The order of the low levels of two electrons on three charges 5/4 (isosceles triangle with apex angle 120°, R = 2.5 bohr)

Two electrons move in the continuum around fixed point charges: X(1) and X(3) are each a distance R from X(2), at an angle of 120°, where R = 2.5. In atomic units Ĥ = h₁ + h₂ + 1/r₁₂, with h = −∇²/2 − (5/4)/r_X(1) − (5/4)/r_X(2) − (5/4)/r_X(3). Energies omit the Coulomb energy among the centres, 2·(25/16)/2.5 + (25/16)/4.33 ≈ 1.611. The point group is C2v, with X(1) at (0, 2.17, −0.42), X(2) at (0, 0, 0.83) and X(3) at (0, −2.17, −0.42). Levels are numbered 1¹A₁, 2¹A₁, … in each sector. How much of their order can be proved?

Bounds are rounded outwards (lower ones down, upper ones up). Gaps come from the printed numbers.

The states of h below −0.345 are counted by the eigenvalues above 1 of its Birman–Schwinger kernel. Expanding that in 1518 Sturmians, with a bound on the rest, shows that eigenvalue number 29 is at most 0.984, so there are only 28: 12×a₁ + 7×b₂ + 6×b₁ + 3×a₂. Gaussian orbitals |i⟩ approximate those, and 3×b₁ + 3×b₂ + 5×a₁ + a₂ more allow for correlation. Bounds on their residuals prove h ≥ Σ eᵢ|i⟩⟨i| − 0.345(1 − P), where P projects on all 40. These are the main ones used below, with their radius about the centre of charge, their mean inverse distance from each kind of centre (which shows where they sit) and their e:

orbital | √⟨r²⟩ | ⟨1/r_X(1)⟩ | ⟨1/r_X(2)⟩ | e
1a₁ | 1.65 | 0.50 | 1.06 | −1.8550
1b₂ | 2.40 | 0.78 | 0.43 | −1.5570
2a₁ | 2.33 | 0.68 | 0.74 | −1.3964
1b₁ | 2.65 | 0.35 | 0.46 | −0.9707
3a₁ | 2.7 | 0.40 | 0.43 | −0.9403
2b₂ | 3.2 | 0.38 | 0.42 | −0.7774
4a₁ | 3.7 | 0.31 | 0.37 | −0.7717

Without repulsion a configuration has its bare energy, the sum of its e. A state with an electron outside P is only known to lie above −1.8550 − 0.345 = −2.2000, a ceiling on every bound from these orbitals. Bazley's projection restores part of the repulsion: by Cauchy–Schwarz, 1/r₁₂ is at least the operator that is (Q r₁₂ Q)⁻¹ on a set Q of configurations and 0 elsewhere, so that replacement lowers every level. Here Q holds all 1600 products, and the true Ĥ in the same space gives upper bounds (25 s). Each gap is relative to the level's distance below the one-electron ion at −1.851.

level | leading configuration (uncertified) | its bare energy | lower | upper | gap
1¹A₁ | (1a₁)² 80% | −1.8550 − 1.8550 = −3.7100 | −3.191 | −3.174 | 1.3%
1³B₂ | 1a₁ 1b₂ 96% | −1.8550 − 1.5570 = −3.4120 | −3.080 | −3.074 | 0.49%
1¹B₂ | 1a₁ 1b₂ 90% | −1.8550 − 1.5570 = −3.4120 | −2.939 | −2.923 | 1.5%
1³A₁ | 1a₁ 2a₁ 98% | −1.8550 − 1.3964 = −3.2514 | −2.878 | −2.866 | 1.2%
2¹A₁ | (1b₂)² 45% | −1.5570 − 1.5570 = −3.1140 | −2.801 | −2.782 | 2.0%
2³B₂ | 1b₂ 2a₁ 95% | −1.5570 − 1.3964 = −2.9534 | −2.654 | −2.646 | 1.0%
3¹A₁ | 1a₁ 2a₁ 50% | −1.8550 − 1.3964 = −3.2514 | −2.567 | −2.527 | 5.9%
1³B₁ | 1a₁ 1b₁ 94% | −1.8550 − 0.9707 = −2.8257 | −2.477 | −2.469 | 1.3%
2³A₁ | 1a₁ 3a₁ 93% | −1.8550 − 0.9403 = −2.7953 | −2.452 | −2.443 | 1.5%
1¹B₁ | 1a₁ 1b₁ 87% | −1.8550 − 0.9707 = −2.8257 | −2.436 | −2.423 | 2.3%
4¹A₁ | 1a₁ 3a₁ 77% | −1.8550 − 0.9403 = −2.7953 | −2.418 | −2.403 | 2.7%
2¹B₂ | 1b₂ 2a₁ 51% | −1.5570 − 1.3964 = −2.9534 | −2.396 | −2.371 | 4.8%
3³A₁ | 1a₁ 4a₁ 90% | −1.8550 − 0.7717 = −2.6267 | −2.351 | −2.343 | 1.6%
5¹A₁ | 1a₁ 4a₁ 73% | −1.8550 − 0.7717 = −2.6267 | −2.343 | −2.332 | 2.3%
3³B₂ | 1a₁ 2b₂ 86% | −1.8550 − 0.7774 = −2.6324 | −2.320 | −2.309 | 2.4%

The same calculation puts every other level at −2.305 or above, so exactly 8·1 + 7·3 = 29 states lie lower, counting each level's spin and spatial degeneracy. The proved order is 1¹A₁ < 1³B₂ < 1¹B₂ < 1³A₁ < 2¹A₁ < 2³B₂ < 3¹A₁ < 1³B₁ < 2³A₁ < 1¹B₁ < 4¹A₁ < 2¹B₂ < {3³A₁, 5¹A₁} < 3³B₂, with overlapping enclosures in braces. Repulsion puts 4¹A₁ below 2¹B₂, although 1a₁ 3a₁ starts 0.1581 above 1b₂ 2a₁.

Separate Temple–Lehmann bounds with correlated Gaussians narrow 1¹A₁ to [−3.1764348, −3.1764199], 1³B₂ to [−3.07450209, −3.07449381] and 1¹B₂ to [−2.9246559, −2.9246456].

Where one configuration makes up at least half of both a triplet and a singlet of the same symmetry, the best of these enclosures test Hund's rule. The means are those of the pure configuration in each spin:

configuration | levels | ⟨r₁₂⟩ | ⟨1/r₁₂⟩ | singlet − triplet | lower level
1a₁ 1b₂ | 1³B₂, 1¹B₂ | 3.19, 2.26 | 0.356, 0.575 | [0.14983791, 0.14985649] | triplet
1a₁ 2a₁ | 1³A₁, 3¹A₁ | 2.85, 2.36 | 0.393, 0.663 | [0.299, 0.351] | triplet
1b₂ 2a₁ | 2³B₂, 2¹B₂ | 3.85, 2.11 | 0.302, 0.692 | [0.250, 0.283] | triplet
1a₁ 1b₁ | 1³B₁, 1¹B₁ | 3.04, 2.71 | 0.384, 0.474 | [0.033, 0.054] | triplet
1a₁ 3a₁ | 2³A₁, 4¹A₁ | 3.08, 2.84 | 0.378, 0.463 | [0.025, 0.049] | triplet
1a₁ 4a₁ | 3³A₁, 5¹A₁ | 3.76, 3.71 | 0.307, 0.350 | [0.000, 0.019] | undecided